Quantum Max Cut on a graph with 7 vertices and 17 edges

On 7 qubits, hᵢⱼ = (1 − SWAPᵢⱼ)/2 projects on a singlet. Bound the top eigenvalue λ of Σ hᵢⱼ over the 17 edges 1–2, 1–3, 1–5, 1–7, 2–3, 2–4, 2–5, 2–7, 3–4, 3–5, 3–6, 4–5, 4–6, 4–7, 5–6, 5–7, 6–7.

Bounds are rounded outwards (lower ones down, upper ones up). Percentages come from the printed bounds, and the share of λ that the matching achieves is rounded down.

Any state's score bounds λ from below. A maximum cut, {1,2,4,6} | {3,5,7}, misses 1–2, 2–4, 3–5, 4–6, 5–7, and scores 12/2 as a product state. Singlets on the matching 1–7, 2–4, 3–6 leave 1/4 on the other edges, and score 3 + 14/4 = 6.5.

From above, a star of d edges has Σh ≤ (d+1)/2, so the positive parts of 2⟨h⟩ − 1 form a fractional matching. Its dual, yᵢ + yⱼ ≥ 1 with y = 1/2 on every vertex, gives λ ≤ (17 + 3.5)/2 = 10.25.

Squares of Hermitian operators are nonnegative, and expand by h² = h and {hᵢⱼ, hᵢₖ} = (hᵢⱼ + hᵢₖ − hⱼₖ)/2. Images are under the 4 symmetries generated by (3 7) and (1 6)(2 4).
  (9 − 4(h₁₂ + h₁₃ + h₁₅ + h₁₇))² = 81 − 32(h₁₂ + h₁₃ + h₁₅ + h₁₇) − 8(h₂₃ + h₂₅ + h₂₇ + h₃₅ + h₃₇ + h₅₇), weight 3, 2 images
  (5 − 2(h₁₂ + h₂₃ + h₂₅ + h₂₇) − 3h₂₄)² = 25 − 7(h₁₂ + h₂₃ + h₂₅ + h₂₇) − 9h₂₄ − 2(h₁₃ + h₁₅ + h₁₇ + h₃₅ + h₃₇ + h₅₇) − 3(h₁₄ + h₃₄ + h₄₅ + h₄₇), weight 9, 2 images
  (7 − 3(h₁₃ + h₂₃ + h₃₄ + h₃₅ + h₃₆))² = 49 − 15(h₁₃ + h₂₃ + h₃₄ + h₃₅ + h₃₆) − 4.5(h₁₂ + h₁₄ + h₁₅ + h₁₆ + h₂₄ + h₂₅ + h₂₆ + h₄₅ + h₄₆ + h₅₆), weight 8, 2 images
  (7 − 3(h₁₅ + h₂₅ + h₃₅ + h₄₅ + h₅₆ + h₅₇))² ≤ 49 − 10.5(h₁₅ + h₂₅ + h₃₅ + h₄₅ + h₅₆ + h₅₇) − 4.5(h₁₂ + h₁₃ + h₁₇ + h₂₃ + h₂₄ + h₂₇ + h₃₄ + h₃₆ + h₄₆ + h₄₇ + h₆₇) (non-edges dropped), weight 8
The weighted sum is ≥ 0, with constant 2×3×81 + 2×9×25 + 2×8×49 + 8×49 = 2112. Dropping non-edges, each coefficient of −h should reach 270:
  1–2, 4–6: 3×32 + 9×7 + 3×8×4.5 = 267, short by 3 each
  1–3, 1–7, 3–6, 6–7: 3×32 + 9×2 + 8×15 + 8×4.5 = 270
  1–5, 5–6: 3×32 + 9×2 + 2×8×4.5 + 8×10.5 = 270
  2–3, 2–7, 3–4, 4–7: 3×8 + 9×7 + 9×3 + 8×15 + 8×4.5 = 270
  2–4: 2×9×9 + 3×8×4.5 = 270
  2–5, 4–5: 3×8 + 9×7 + 9×3 + 2×8×4.5 + 8×10.5 = 270
  3–5, 5–7: 2×3×8 + 2×9×2 + 8×15 + 8×10.5 = 288
Since h ≤ 1, λ ≤ (2112 + 6)/270 < 7.8445.

Diagonalization certifies 7.49999 ≤ λ ≤ 7.50001. Measured from the lower end, the stars are 37% off and these squares 4.6%. At level k of a hierarchy, a semidefinite program finds the best sum of squares of degree-k polynomials in Paulis or swaps:
  Pauli level 1 (10 moments): λ ≤ 9.5625, 28% off
  swap level 1 (47 moments): λ ≤ 7.6374, 1.8% off
  Pauli level 2 (47 moments): λ ≤ 7.6153, 1.5% off
  swap level 2 (81 moments, 0.4 s): λ ≤ 7.50001, <0.001% off

Uncertified ⟨h⟩ at swap level 1 (in brackets, the top eigenstate), for one edge of each symmetry class: 0.27 (0.00) on 1–2, 0.62 (0.62) on 1–3, 0.57 (0.62) on 1–5, 0.46 (0.62) on 2–3, 0.49 (0.00) on 2–4, 0.45 (0.62) on 2–5, 0.13 (0.00) on 3–5. The relaxation puts 7.819 on the 21 pairs within {1…7}, where a total spin ≥ 1/2 allows (7 − 1)(7 + 3)/8 = 7.5. That constraint alone gives 7.50001, closing over 99% of the gap.

Total spin 7/2 scores 0. For each lower total spin S, the top eigenvalue, and its bound from swap level 1 with ⟨hS²⟩ = S(S+1)⟨h⟩ imposed:
  S = 5/2, irrep [6,1], dimension 7 − 1 = 6: 3.5; bound 3.501
  S = 3/2, irrep [5,2], dimension 21 − 7 = 14: 6; bound 6.001
  S = 1/2, irrep [4,3], dimension 35 − 21 = 14: 7.5; bound 7.501
Only S = 1/2 has a bound reaching λ.

By the printed squares alone, the matching achieves 6.5/7.8445 ≥ 82.8% of λ.